Particular solutions in a notched pentagon

The vertices are A(0, 0), B(7, 0), C(5, 2), D(8, 4) and E(1, 4), anticlockwise. Enclose the lowest eigenvalues of the continuum −∇² with hard walls.

Bounds are rounded outwards (lower ones down, upper ones up), and the relative error ε is rounded up.

In polar coordinates about a corner, with θ = 0 on the next side and continuous across the polygon, write [ν] = J_ν(1.02r) sin νθ. If ν is a multiple of 180°/angle, this vanishes on both adjacent sides. The sum u of the terms below solves −∇²u = 1.02²u exactly, and is fitted to be small on the walls. Every fit starts from an accurate finite-element estimate of the level.

corner | angle | terms | r, θ at (3, 2) | value there
A | 75.96° | 1.63[2.370] + 1.79[4.739] | 3.606, 33.7° | 0.8150
B | 45° | 0.45[4] | 4.472, 18.4° | 0.1535
C | 281.31° | 0.9[0.640] + 0.46[1.280] + 0.44[1.920] − 0.96[2.559] + 1.92[3.199] − 0.39[3.839] − 0.29[4.479] + 0.6[5.119] | 2.000, 146.3° | 0.4429
D | 33.69° | −2.05[5.343] | 5.385, 21.8° | −0.5026
E | 104.04° | 0.64[1.730] + 2.19[3.460] + 1.95[5.190] | 2.828, 59.0° | 0.0914

side | u at its midpoint, corner by corner | proved bound on its size along the side
AB | −0.448 + 0.470 − 0.032 = −0.010 | 0.022
BC | 0.370 + 0.120 − 0.498 = −0.008 | 0.030
CD | 0.008 − 0.040 + 0.037 = 0.005 | 0.049
DE | −0.460 − 0.134 + 0.573 = −0.021 | 0.032
EA | 0.073 + 0.495 − 0.551 = 0.017 | 0.025

On the disc of radius 2 about (3, 2), the angular mean of u is 1.000 J₀(1.02r), whose square integrates to 1.000²π×2²(J₀² + J₁²), with J₀ = 0.201 and J₁ = 0.574 at the rim. So ‖u‖ ≥ 2.15. Then ε = (wall maximum)√area/‖u‖ ≤ 0.049√23/2.15 ≤ 0.11, and Moler–Payne puts a level between 1.02²/(1 ± ε), in [0.93, 1.17]. It is λ₁, since finite elements prove λ₂ ≥ 2.25. Longer sums, with the wavenumber refitted, give:

terms | relative error ε | lower | upper | time
16 | 0.047 | 0.997 | 1.096 | 0.1 s
24 | 0.0043 | 1.0401 | 1.0492 | 0.3 s
32 | 0.00081 | 1.0437 | 1.0455 | 0.4 s
40 | 0.00015 | 1.04446 | 1.04478 | 0.3 s
48 | 4.1×10⁻⁵ | 1.044574 | 1.044660 | 0.4 s

With one corner left out and all 32 terms placed at the others, ε is 0.56 without C (ν = 0.640), 0.0052 without E (ν = 1.730), 0.0015 without A (ν = 2.370), 0.0013 without B (ν = 4) and 0.00067 without D (ν = 5.343).

Higher levels are enclosed in the same way, and numbered by finite-element bounds on their neighbours.

level | the one before ≤ | the next ≥ | ε, 48 terms | enclosure
2 | 1.05 | 2.80 | 0.00018 | 2.28479 to 2.28562
3 | 2.29 | 3.72 | 5.8×10⁻⁵ | 2.83753 to 2.83787
4 | 2.84 | 4.24 | 0.00015 | 3.7875 to 3.7887